The Neumann gap of a polyomino of 16 squares

· · · · · A · ·
· · · B · C D ·
· · · E · F G H
· · · I J K · ·
L M N O · · · ·
· · · P · · · ·

With ∂ψ/∂n = 0 on the boundary of these 16 unit squares, the continuum −∇² has λ₁ = 0. Bound λ₂. Refine the bounds with high-order elements.

Bounds are rounded outwards (lower ones down, upper ones up). Widths come from the printed bounds.

Let m be the mean of ψ on a square. Over adjacent pairs, Σ(m − m′)² ≤ ∫|∇ψ|², and the variance within the squares is at most ∫|∇ψ|²/π². Adding the variances between and within them gives 1/λ₂ ≤ 1/a + 1/π², where a is the gap of the squares' graph Laplacian.

Dropping DG leaves a tree. Join every pair of squares by its path. By Cauchy–Schwarz, 16/a is at most the largest total length of the paths through one link.

link | smaller side | sizes | each side's summed distances to it | total length
IJ | BEILMNOP | 8, 8 | 15, 21 | 8×8 + 8×15 + 8×21 = 352
JK | ACDFGHK | 7, 9 | 14, 23 | 7×9 + 9×14 + 7×23 = 350
FK | ACDFGH | 6, 10 | 8, 32 | 6×10 + 10×8 + 6×32 = 332
IO | LMNOP | 5, 11 | 7, 32 | 5×11 + 11×7 + 5×32 = 292
NO | LMN | 3, 13 | 3, 44 | 3×13 + 13×3 + 3×44 = 210
CF | ACD | 3, 13 | 2, 45 | 3×13 + 13×2 + 3×45 = 200
MN | LM | 2, 14 | 1, 57 | 2×14 + 14×1 + 2×57 = 156
FG | GH | 2, 14 | 1, 47 | 2×14 + 14×1 + 2×47 = 136
EI | BE | 2, 14 | 1, 41 | 2×14 + 14×1 + 2×41 = 124
LM | L | 1, 15 | 0, 71 | 15 + 71 = 86
GH | H | 1, 15 | 0, 61 | 15 + 61 = 76
AC | A | 1, 15 | 0, 59 | 15 + 59 = 74
CD | D | 1, 15 | 0, 59 | 15 + 59 = 74
BE | B | 1, 15 | 0, 55 | 15 + 55 = 70
OP | P | 1, 15 | 0, 49 | 15 + 49 = 64

So a ≥ 1/22 and λ₂ ≥ 0.0452. The full Laplacian has the diagonal (1, 1, 3, 2, 2, 3, 3, 1, 3, 2, 2, 1, 2, 2, 3, 1). With 0.0668 taken off it, the pivots are 0.933, 0.933, 1.86, 1.40, 0.862, 2.19, 1.34, 0.187, 1.77, 1.37, −0.739, 0.933, 0.862, 0.773, 1.07, 0.00039. Only K's is negative, so a > 0.0668 and λ₂ ≥ 0.0663. From above, try a bilinear ψ with these corner values:

  ·   ·   ·   ·   · −18 −18   ·   ·
  ·   ·   ·   7   7 −17 −17 −16   ·
  ·   ·   ·   7   7 −14 −15 −16 −17
  ·   ·   ·   7   5  −6 −11 −16 −17
 21  20  17  11   6  −3  −7   ·   ·
 21  20  17  13  12   ·   ·   ·   ·
  ·   ·   ·  13  13   ·   ·   ·   ·

Summed from A to P, ∫|∇ψ|² = (6 + 0 + 40 + 10 + 16 + 286 + 94 + 6 + 120 + 628 + 196 + 6 + 54 + 160 + 166 + 4)/6 = 896/3, ∫ψ² = (11028 + 1764 + 8950 + 9220 + 1528 + 4900 + 7612 + 9804 + 1950 + 322 + 1738 + 15132 + 12348 + 7648 + 4048 + 5854)/36 = 51923/18 and ∫ψ = −1/2. Without its mean, ψ gives λ₂ ≤ 0.104. On triangles of diameter h, Crouzeix–Raviart elements with Liu's correction, and conforming linear ones, give these lower and upper bounds:

h | edges | lower | upper | width/upper | time
1 | 112 | 0.078 | 0.105 | 26% | 10 ms
1/2 | 416 | 0.0845 | 0.0954 | 11% | 20 ms
1/4 | 1600 | 0.0874 | 0.0918 | 4.8% | 50 ms
1/8 | 6272 | 0.0886 | 0.0904 | 2.0% | 0.3 s (also bounding λ₃ to λ₆)

The finest mesh also proves λ₃ ≥ ρ = 0.255. For a normalized trial state u of energy Λ < ρ and a field σ with div σ = −Λu and σ·n = 0 on the walls, let η² = ∫|σ − ∇u|². Lehmann–Goerisch gives 1/λ₂ ≤ 1/Λ + ρη²/(Λ²(ρ − Λ)).

degree | triangles | η² | lower | upper Λ | width/upper | time
2 | 64 | 0.003404 | 0.0867 | 0.091828 | 5.6% | 20 ms
3 | 256, graded | 4.3×10⁻⁵ | 0.089427 | 0.089494 | 0.075% | 60 ms
4 | 448, graded | 1.2×10⁻⁶ | 0.0894612 | 0.08946311 | 0.0021% | 0.2 s